The magnetization curve of the spin-(½, 1) Heisenberg ladder with staggered dimerization

Each cell n ∈ ℤ has spins aₙ and bₙ of lengths ½ and 1 (ħ = 1), and

H = H₀ − h Sᶻ_total, with H₀ = Σₙ [bₙ·aₙ₊₁ + 1.5 aₙ·bₙ₊₁ − aₙ·bₙ].

Bound M, the ground state's Sᶻ per cell, for h ≥ 0.

Bounds on energies, M and h are rounded outwards (lower ones down, upper ones up). Widths come from the printed bounds.

Let e(h) be the ground-state energy per cell. At h = 2.4, the translates of

K = −0.1 b₁·a₂ + 1.1 b₂·a₃ + 1.5 a₁·b₂ − 0.4 a₁·b₁ − 0.6 a₂·b₂ − 1.6 aᶻ₁ + 0.4 aᶻ₂ − 1.2 aᶻ₃ − 2.4 bᶻ₂

add up to H. The lowest sectors of K begin at −3.513 for total Sᶻ = −½ (18 states), −3.505 for ½ (18), −3.492 for 3/2 (12) and −3.496 for 5/2 (5). So e(2.4) ≥ −3.513.

Below, L ≤ e comes in the same way from clusters of up to nine spins, with optimized weights. These are separate certificates, which are not printed, and L(2.4) = −3.376 improves on the bound from K. A matrix-product state with ⟨H₀⟩ ≤ ε and magnetization m (both rounded safely) gives e ≤ U = ε − hm, rounded up. Reversing all spins shows that M ≥ 0 for h > 0. A ground state at h is a trial state at h′, so (h′ − h)M ≤ U(h) − L(h′), and the best h′ on each side gives the last column. A cluster certificate proves M = 1.5 for h > 3.629.

h | ε | m | U | L | proved M
0 | −2.2296 | 0 | −2.2296 | −2.286 | within ±0.22
0.3 | −2.21 | 0.1168 | −2.245 | −2.304 | 0 to 0.37
0.6 | −2.1441 | 0.2635 | −2.3022 | −2.36 | 0.02 to 0.49
0.9 | −2.0479 | 0.3927 | −2.4013 | −2.463 | 0.16 to 0.60
1.2 | −1.944 | 0.4925 | −2.535 | −2.595 | 0.29 to 0.67
1.5 | −1.8463 | 0.5639 | −2.6921 | −2.757 | 0.38 to 0.75
1.8 | −1.7 | 0.6525 | −2.8745 | −2.937 | 0.46 to 0.84
2.1 | −1.5153 | 0.7471 | −3.0842 | −3.138 | 0.54 to 0.92
2.4 | −1.2843 | 0.8497 | −3.3235 | −3.376 | 0.64 to 1.03
2.7 | −0.9961 | 0.9626 | −3.5951 | −3.635 | 0.76 to 1.13
3 | −0.6292 | 1.0911 | −3.9025 | −3.94 | 0.89 to 1.24
3.3 | −0.1549 | 1.2415 | −4.2518 | −4.272 | 1.03 to 1.35
3.6 | 0.529 | 1.4388 | −4.6506 | −4.6562 | 1.26 to 1.498
3.9 | 0.75 | 1.5 | −5.1 | −5.1 | 1.5

The trial magnetization rises at every step of this grid until it saturates.

At h = 1.8, the rows 1.2 and 2.4 give (−2.595 + 2.8745)/0.6 ≤ M ≤ (−2.8745 + 3.376)/0.6. That interval depends on the cluster (a run of sites in the order a₁, b₁, a₂, …) as follows.

best of up to three clusters of each length, by the sum of both L | L(1.2) | L(2.4) | M(1.8) | width, as a part of saturation | time
a₁…b₂ | −3.167 | −3.767 | 0 to 1.49 | 99% | 0.06 s
b₁…b₃ | −2.707 | −3.532 | 0.27 to 1.10 | 55% | 0.1 s
b₁…a₄ | −2.681 | −3.442 | 0.32 to 0.95 | 42% | 0.2 s
b₁…b₄ | −2.632 | −3.411 | 0.40 to 0.90 | 33% | 0.7 s
a₁…b₄ | −2.617 | −3.379 | 0.42 to 0.85 | 29% | 2 s
first table (up to 9 spins) | −2.595 | −3.376 | 0.46 to 0.84 | 25% | 4 s

The rounded table can't prove an exactly flat plateau, but it limits how wide one can be. A state of magnetization M has ⟨H₀⟩ ≥ L + hM for every row of the first table. To be a ground state it must lie at or below every trial energy, which is possible only between the fields listed here for chosen values of M.

M | ⟨H₀⟩ ≥ | lowest h | highest h
0 | −2.286 | 0 | (−2.1441 + 2.286)/0.2635 ≤ 0.54
1/2 | −1.995 | (−1.995 + 2.1441)/(0.5 − 0.2635) ≥ 0.63 | (−1.7 + 1.995)/(0.6525 − 0.5) ≤ 1.94
1 | −0.935 | (−0.935 + 1.2843)/(1 − 0.8497) ≥ 2.32 | (−0.1549 + 0.935)/(1.2415 − 1) ≤ 3.24